Four strictly correlated electrons in a row of two Gaussian dots

On a continuous line, the density ρ is a sum of normalized peaks, with weights 2 for exp(−2x²) and 2 for exp(−0.5(x − 3)²). Pairs at distance d repel with w = 1/(d + 1). V is the least mean repulsion of any plan, a joint distribution of the four positions with density ρ.

Bounds on the repulsion are rounded outwards (lower ones down, upper ones up), but the terms of a sum to the nearest. Gaps come from the printed numbers.

Let N(x) be the mean number to the left of x. For falling, convex w, Seidl's plan is optimal (Colombo, De Pascale and Di Marino): draw t uniformly from (0, 1), and put the electrons where N(x) = t, t + 1, t + 2 and t + 3. It keeps the count in every interval as steady as whole numbers allow. Here the electrons' territories meet at x = 0.00, 1.00 and 3.00.

To bound its energy, cut t into K equal slices. Since w is convex, a pair's mean repulsion in a slice is at least w at its mean distance (Jensen), and at most the chord of w there, drawn across all distances that the positions' ranges allow (w at the least, if they are unbounded). For K = 5, with the chords from unrounded positions:
t | ranges of the positions | mean positions | repulsion ≥ | ≤
0 to 0.2 | −∞ to −0.64, 0.00 to 0.12, 1.00 to 1.72, 3.00 to 3.25 | −0.878, 0.061, 1.372, 3.126 | 0.5157 + 0.3077 + 0.1998 + 0.4327 + 0.2460 + 0.3631 ≥ 2.065 | 2.274
0.2 to 0.4 | −0.64 to −0.42, 0.12 to 0.26, 1.72 to 2.16, 3.25 to 3.52 | −0.52, 0.19, 1.96, 3.39 | 0.5848 + 0.2874 + 0.2037 + 0.3610 + 0.2381 + 0.4115 ≥ 2.086 | 2.109
0.4 to 0.6 | −0.42 to −0.26, 0.26 to 0.41, 2.16 to 2.48, 3.52 to 3.84 | −0.34, 0.33, 2.32, 3.68 | 0.5988 + 0.2732 + 0.1992 + 0.3344 + 0.2299 + 0.4237 ≥ 2.059 | 2.078
0.6 to 0.8 | −0.26 to −0.13, 0.41 to 0.62, 2.48 to 2.75, 3.84 to 4.28 | −0.194, 0.508, 2.614, 4.045 | 0.5875 + 0.2626 + 0.1909 + 0.3220 + 0.2204 + 0.4114 ≥ 1.994 | 2.014
0.8 to 1 | −0.13 to 0.00, 0.62 to 1.00, 2.75 to 3.00, 4.28 to ∞ | −0.064, 0.780, 2.874, 4.755 | 0.5423 + 0.2539 + 0.1719 + 0.3232 + 0.2010 + 0.3471 ≥ 1.839 | 1.995

Averaging over the slices, with the last upper bound standing for V in gap/V:
K | V ≥ | V ≤ | gap/V | time
1 | 1.99 | 3.62 | 81% | 0.01 s
2 | 2.00 | 2.42 | 21% | 0.01 s
5 | 2.0086 | 2.0940 | 4.2% | 0.03 s
20 | 2.0117 | 2.0211 | 0.47% | 0.08 s
100 | 2.01212 | 2.01312 | 0.050% | 0.4 s
500 | 2.012163 | 2.012297 | 0.0067% | 2 s

The dual certificate is the Kantorovich potential u, whose slope at x is the leftward force from the other electrons when one is at x. With u(−∞) = 0, uncertified and from unrounded positions:
x | ρ | N(x) | the others | u′ | u
−1 | 0.22 | 0.046 | 0.0, 1.2, 3.1 | 0.38 | 1.03
−0.5 | 0.97 | 0.318 | 0.2, 2.0, 3.4 | 0.47 | 1.25
0 | 1.6 | 1.003 | −1.5, 1.0, 3.0 | 0.15 | 1.47
0.5 | 1.0 | 1.695 | −0.2, 2.6, 4.0 | −0.19 | 1.40
1.5 | 0.28 | 2.131 | −0.8, 0.1, 3.2 | −0.12 | 1.23
2 | 0.48 | 2.317 | −0.5, 0.2, 3.4 | −0.04 | 1.19
2.5 | 0.70 | 2.617 | −0.3, 0.4, 3.9 | 0.0007 | 1.19
3.5 | 0.70 | 3.383 | −0.4, 0.2, 2.1 | −0.27 | 1.05
4 | 0.48 | 3.683 | −0.2, 0.5, 2.6 | −0.26 | 0.91
4.5 | 0.26 | 3.866 | −0.1, 0.7, 2.8 | −0.22 | 0.79
5 | 0.11 | 3.954 | 0.0, 0.9, 2.9 | −0.17 | 0.70
5.5 | 0.035 | 3.988 | 0.0, 1.0, 3.0 | −0.14 | 0.62

Moving the peaks, with their shapes fixed (K = 200):
centres | V ≥ | V ≤
0, 1.5 | 2.63146 | 2.63204
0, 2.25 | 2.27695 | 2.27740
0, 4.5 | 1.70115 | 1.70157
0, 6 | 1.53269 | 1.53331